A ground-state bootstrap for a spin-½ chain with XIX, XZ and YY terms

Each site n ∈ ℤ has a spin ½, with Pauli matrices Xₙ, Yₙ, Zₙ, and

H = Σₙ [XₙXₙ₊₂ + XₙZₙ₊₁ + 0.5 YₙYₙ₊₁].

Without a trial state, bound ⟨XₙZₙ₊₁⟩ and the energy per site, e, in every translation-invariant ground state.

Bounds are rounded outwards (lower ones down, upper ones up). Widths and percentages come from the printed bounds.

A ground state is stationary and no local operator A can lower its energy, so ⟨[H, A]⟩ = 0 and ⟨A†[H, A]⟩ ≥ 0. Here

[H, Xₙ] = 2i(Xₙ₋₁Yₙ − 0.5Yₙ₋₁Zₙ − 0.5ZₙYₙ₊₁),
[H, Yₙ] = 2i(−Xₙ₋₁Xₙ + ZₙZₙ₊₁ + Xₙ₋₂Zₙ + ZₙXₙ₊₂),
[H, Zₙ] = 2i(0.5Yₙ₋₁Xₙ + 0.5XₙYₙ₊₁ − YₙZₙ₊₁ − Xₙ₋₂Yₙ − YₙXₙ₊₂).

A semidefinite program over locally translation-invariant density matrices on four spins gives only ⟨XₙZₙ₊₁⟩ ≤ 0.708. Each line adds one equation, or the real part of one inequality, rescaled and with its strings translated to the origin. It was picked for its gain and brevity, from up to 12 violated ones tried at that step. Its value at the previous optimum and the program's new bound follow.
- A = Y₁ − 2Y₂ − 2iX₁X₂: ⟨9X₁Z₂ − 2Z₁X₂ + 3X₁X₃⟩ ≤ −4 (was 6.36), and now ⟨XₙZₙ₊₁⟩ ≤ −0.092.
- A = Y₁ − Y₂ − 2iX₁X₂: ⟨6X₁Z₂ − Z₁X₂⟩ ≤ −2 (was −0.64), and now ⟨XₙZₙ₊₁⟩ ≤ −0.216.
- A = Z₁ + X₂ + iY₁Z₂: ⟨6X₁Z₂ + 5Y₁Y₂ + 5Z₁X₂ + 6X₁X₃ + Y₁Y₃ + 2X₁Z₄⟩ ≤ −3 (was 1.80), and now ⟨XₙZₙ₊₁⟩ ≤ −0.243.
- A = 2X₂ − iX₁Y₂: ⟨7X₁Z₂ + 5Y₁Y₂ + 2Z₁X₂ + 2X₁X₃⟩ ≤ −4 (was −2.55), and now ⟨XₙZₙ₊₁⟩ ≤ −0.254.

Starting afresh from e ≤ 1.501:
- A = 2Z₁ + X₂ + 2iY₁Z₂: ⟨19X₁Z₂ + 13Y₁Y₂ + 16Z₁X₂ + 24X₁X₃ + 2Y₁Y₃ + 8X₁Z₄⟩ ≤ −10 (was 48.34), and now e ≤ 0.245.
- A = Y₂ + iX₁X₂: ⟨4X₁Z₂ + Y₁Y₂ + 2X₁X₃⟩ ≤ −2 (was 1.49), and now e ≤ −0.292.
- A = Z₂ − iY₁X₂ − iZ₁Y₂: ⟨3Y₁Y₂ − 3Z₁X₂ + 8X₁X₃ + Y₁Y₃ − 2Z₁Z₃ − 2X₁Z₄ − 2Z₁X₄⟩ ≤ −1 (was 4.55), and now e ≤ −0.463.
The short conditions tried left ⟨XₙZₙ₊₁⟩ ≥ −0.708 almost or wholly unchanged.

The state may be averaged over complex conjugation and over the Pauli strings that commute with H, which settles many equations. With the remaining ones that fit the window (for single strings A within it), and the inequalities of all A on k adjacent spins, the bounds are as follows. Widths are those of e, relative to the estimate |e| ≈ 1.32086 from the trial state below.

spins | k | equations | ⟨XₙZₙ₊₁⟩ | e | width / |e| | time
3 | 1 | 0 | −0.708 to 0.547 | −1.501 to 0.001 | 114% | 0.04 s
4 | 2 | 0 | −0.708 to −0.270 | −1.501 to −0.578 | 70% | 0.08 s
5 | 3 | 8 | −0.647 to −0.416 | −1.390 to −0.845 | 41% | 0.2 s
6 | 4 | 24 | −0.641 to −0.480 | −1.390 to −1.013 | 29% | 4 s

A matrix-product state of bond dimension 32 has ⟨XₙZₙ₊₁⟩ = −0.5300 and proves e ≤ −1.32086. On six spins:

conditions | ⟨XₙZₙ₊₁⟩
equations only | −0.642 to 0.642
equations, k = 1 | −0.642 to 0.422
equations, k = 2 | −0.642 to −0.284
equations, k = 3 | −0.642 to −0.422
equations, k = 4 | −0.641 to −0.480
e ≤ −1.32086 only | −0.667 to −0.401
equations, k = 4, e ≤ −1.32086 | −0.629 to −0.494

The interval from commutators, of width 0.161, is 1.7 times narrower than the one from the trial energy, of width 0.266. On six spins positivity alone gives e ≥ −1.390, and commutators add nothing to these digits. Without a trial state, the best bounds are −0.641 ≤ ⟨XₙZₙ₊₁⟩ ≤ −0.480 and −1.390 ≤ e ≤ −1.013. They come from the first table's row for six spins. The programs' certificates are not printed.